A ground-state bootstrap for a spin-½ chain with XIZ, ZIX, XX and X terms

Each site n ∈ ℤ has a spin ½, with Pauli matrices Xₙ, Yₙ, Zₙ, and

H = Σₙ [XₙZₙ₊₂ + ZₙXₙ₊₂ − XₙXₙ₊₁ − Xₙ].

Without a trial state, bound ⟨Xₙ⟩ and the energy per site, e, in every translation-invariant ground state.

Bounds are rounded outwards (lower ones down, upper ones up). Widths and percentages come from the printed bounds.

A ground state is stationary and no local operator A can lower its energy, so ⟨[H, A]⟩ = 0 and ⟨A†[H, A]⟩ ≥ 0. Here

[H, Xₙ] = 2i(Xₙ₋₂Yₙ + YₙXₙ₊₂),
[H, Yₙ] = 2i(−Zₙ − Xₙ₋₁Zₙ − ZₙXₙ₊₁ − Xₙ₋₂Xₙ + Zₙ₋₂Zₙ − XₙXₙ₊₂ + ZₙZₙ₊₂),
[H, Zₙ] = 2i(Yₙ + Xₙ₋₁Yₙ + YₙXₙ₊₁ − Zₙ₋₂Yₙ − YₙZₙ₊₂).

A semidefinite program over locally translation-invariant density matrices on four spins gives only ⟨Xₙ⟩ ≥ −1. Each line adds one equation, or the real part of one inequality, rescaled and with its strings translated to the origin. It was picked for its gain and brevity, from up to 12 violated ones tried at that step. Its value at the previous optimum and the program's new bound follow. Any last steps that gained almost nothing are left out.
- A = Y₁: ⟨Z₁ + X₁Z₂ + Z₁X₂ + 2X₁X₃ − 2Z₁Z₃⟩ = 0 (was 2.00), and now ⟨Xₙ⟩ ≥ −0.805.
- A = Y₁Z₂: ⟨Y₁Y₂ − Z₁Z₂ − X₁Z₂X₃ − X₁Z₂Z₃ + Y₁Y₂X₃ − Z₁Y₂Y₃ + Z₁Z₂Z₃ − Y₁Y₂Z₄ − X₁X₃Z₄ + Z₁Z₃Z₄⟩ = 0 (was −1.23), and now ⟨Xₙ⟩ ≥ −0.749.
- A = X₁Z₂ + Y₁Y₂ + Z₁X₂: ⟨2X₁ + 2Z₁ + X₁X₂ − 3Z₁Z₂ − 3X₁Z₃ − 3Z₁X₃ − 2X₁X₄ − 2Z₁Z₄⟩ ≥ 0 (was −0.42), and now ⟨Xₙ⟩ ≥ −0.746.

Starting afresh from ⟨Xₙ⟩ ≤ 1:
- A = Y₁: ⟨Z₁ + X₁Z₂ + Z₁X₂ + 2X₁X₃ − 2Z₁Z₃⟩ = 0 (was 2.00), and now ⟨Xₙ⟩ ≤ 0.906.
- A = 2X₁ − iY₁: ⟨7X₁ − 2X₁X₂ + 6X₁Z₃ + 6Z₁X₃⟩ ≤ 0 (was 0.73), and now ⟨Xₙ⟩ ≤ 0.900.
- A = Z₁Y₂: ⟨Y₁Y₂ − Z₁Z₂ + X₁Y₂Y₃ − X₁Z₂X₃ − Y₁Y₂Z₃ − Z₁Z₂X₃ + Z₁Z₂Z₃ − Z₁X₂X₄ + Z₁Z₂Z₄ − Z₁Y₃Y₄⟩ = 0 (was 0.33), and now ⟨Xₙ⟩ ≤ 0.898.

Starting afresh from e ≤ 2.238:
- A = 3Y₁Y₂ + Z₁Z₂: ⟨4X₁ + 10X₁X₂ + 3X₁Z₂ + 3Z₁X₂ − 6X₁X₃ − 19X₁Z₃ − 19Z₁X₃ + 3X₁Z₄ + 3Z₁X₄⟩ ≥ 0 (was −40.63), and now e ≤ 0.658.
- A = Y₁Z₂ + Z₁Y₂: ⟨4X₁ + 2X₁X₂ − X₁Z₂ − Z₁X₂ + 2X₁X₃ − 3X₁Z₃ − 3Z₁X₃ − X₁Z₄ − Z₁X₄⟩ ≥ 0 (was −4.16), and now e ≤ 0.392.
- A = X₂ − 2Z₂ + 2iX₁Y₂: ⟨2Z₁ + 20X₁X₂ + 2X₁Z₂ + 10Z₁X₂ − 12X₁X₃ − 17X₁Z₃ − 17Z₁X₃ − 4Z₁Z₃ + 4X₁X₄ + 8X₁Z₄⟩ ≥ 8 (was −16.08), and now e ≤ 0.162.

The state may be averaged over complex conjugation and over the Pauli strings that commute with H, which settles many equations. With the remaining ones that fit the window (for single strings A within it), and the inequalities of all A on k adjacent spins, the bounds are as follows. Widths are those of e, relative to the estimate |e| ≈ 2.54935 from the trial state below.

spins | k | equations | ⟨Xₙ⟩ | e | width / |e| | time
3 | 1 | 1 | −0.778 to 0.899 | −2.663 to 0.001 | 104% | 0.09 s
4 | 2 | 5 | −0.744 to 0.896 | −2.656 to −0.274 | 93% | 0.2 s
5 | 3 | 22 | −0.689 to 0.871 | −2.5556 to −0.694 | 73% | 2 s
6 | 3 | 94 | −0.673 to 0.871 | −2.551 to −0.730 | 71% | 35 s

A matrix-product state of bond dimension 16 has ⟨Xₙ⟩ = 0.8661 and proves e ≤ −2.54935. On five spins:

conditions | ⟨Xₙ⟩
equations only | −0.698 to 0.871
equations, k = 1 | −0.698 to 0.871
equations, k = 2 | −0.697 to 0.871
equations, k = 3 | −0.689 to 0.871
e ≤ −2.54935 only | 0.828 to 0.888
equations, k = 3, e ≤ −2.54935 | 0.852 to 0.867

The interval from commutators, of width 1.560, is 26 times wider than the one from the trial energy, of width 0.060. On five spins positivity alone gives e ≥ −2.5556, and commutators add nothing to these digits. Without a trial state, the best bounds are −0.673 ≤ ⟨Xₙ⟩ ≤ 0.871 and −2.551 ≤ e ≤ −0.730. They come from the first table's row for six spins. The programs' certificates are not printed.